Temple and Schur bounds for Fe₄ as a cubane

All 4 sites are Fe³⁺ (s = 5/2). H = Σ J Sᵢ·Sⱼ over 6 bonds (model values, cm⁻¹):
J = 20 on 1–2, 2–3, 2–4, 3–4
J = 18 on 1–3
J = 15 on 1–4
Bound E(S), the lowest energy of total spin S, and find the ground state's spin.

Bounds are rounded outwards (lower ones down, upper ones up), and the squared elements w and the terms of Schur's sum are rounded up. Errors and differences come from the printed numbers.

With S(…) summing spins, H is H₀ = 15 S₁·S₄ + 18 S(1,4)·S₃ + 20 S(1,3,4)·S₂ plus V = 2 S₃·S₄. If S(1,4) and S(1,3,4) have spins a and b, H₀ has Kambe's levels ε = −1.5 a(a+1) − b(b+1) + 10 S(S+1) − 297.5. Also 2 S₃·S₄ ≥ −2×(5/2)×(5/2 + 1) = −17.5.

By Weyl, a sector's nth level is at least its nth ε − 17.5; ρ is this bound for n = 2. Its first Kambe state has ⟨H⟩ = η ≥ E, where each bond of V adds J × projection factors × the dot product of the groups it joins. V's squared elements w to other states follow from 6j symbols, and only nonzero ones are listed. Temple gives E ≥ η − Σw/(ρ − η) if η < ρ. The Schur complement gives E ≥ L if L < ρ and Σ w/(ε − 17.5 − L) ≤ η − L.

S = 0, 6 multiplets: (a, b) = (5, 5/2) at ε = −351.25, (4, 5/2) at −336.25, (3, 5/2) at −324.25, (2, 5/2) at −315.25, …
  η = −351.25 + 2×(1/2)×(−15) = −366.25, and ρ = −353.75.
  To (4, 5/2) at −336.25: w = 2²×275/144 < 7.639
  Temple: E ≥ −366.25 − 7.639/12.5 ≥ −366.862.
  Schur: L = −366.834 works, as 7.639/13.084 ≤ 0.5839 ≤ 0.584.

S = 1, 15 multiplets: (a, b) = (5, 7/2) at ε = −338.25, (5, 5/2) at −331.25, (4, 7/2) at −323.25, (4, 5/2) at −316.25, …
  η = −338.25 + 2×(1/2)×(−23/2) = −349.75, and ρ = −348.75.
  To (4, 7/2) at −323.25: w = 2²×4 = 16
  Temple: E ≥ −349.75 − 16/1 ≥ −365.750, worse than Weyl's −355.75.
  Schur: L = −351.271 works, as 16/10.521 ≤ 1.5208 ≤ 1.521.

Diagonalization certifies −366.63834 ≤ E(0) ≤ −366.63833. Errors from that upper end, relative to η − E ≈ −366.25 + 366.63833 = 0.38833, with Schur and Ritz keeping the lowest Kambe states exactly:
  Weyl: ≥ −368.75 (544%)
  Temple: ≥ −366.862 (58%)
  1 state: ≥ −366.834 (50%), ≤ −366.25 (100%)
  2 states: ≥ −366.6443 (1.5%), ≤ −366.624 (3.7%)
  3 states: ≥ −366.63850 (0.044%), ≤ −366.63795 (0.098%)
Second-order perturbation theory, −366.25 − 7.639/15 ≈ −366.759, is too low by 31% of η − E.

For other spins Weyl gives E(2) ≥ −324.75 from (5, 9/2), E(3) ≥ −275.75 from (5, 11/2), E(4) ≥ −208.75 from (5, 13/2), and no less for the rest. So S = 0 is lowest, by between −351.271 + 366.63833 = 15.36733 and −349.75 + 366.63834 = 16.88834 cm⁻¹.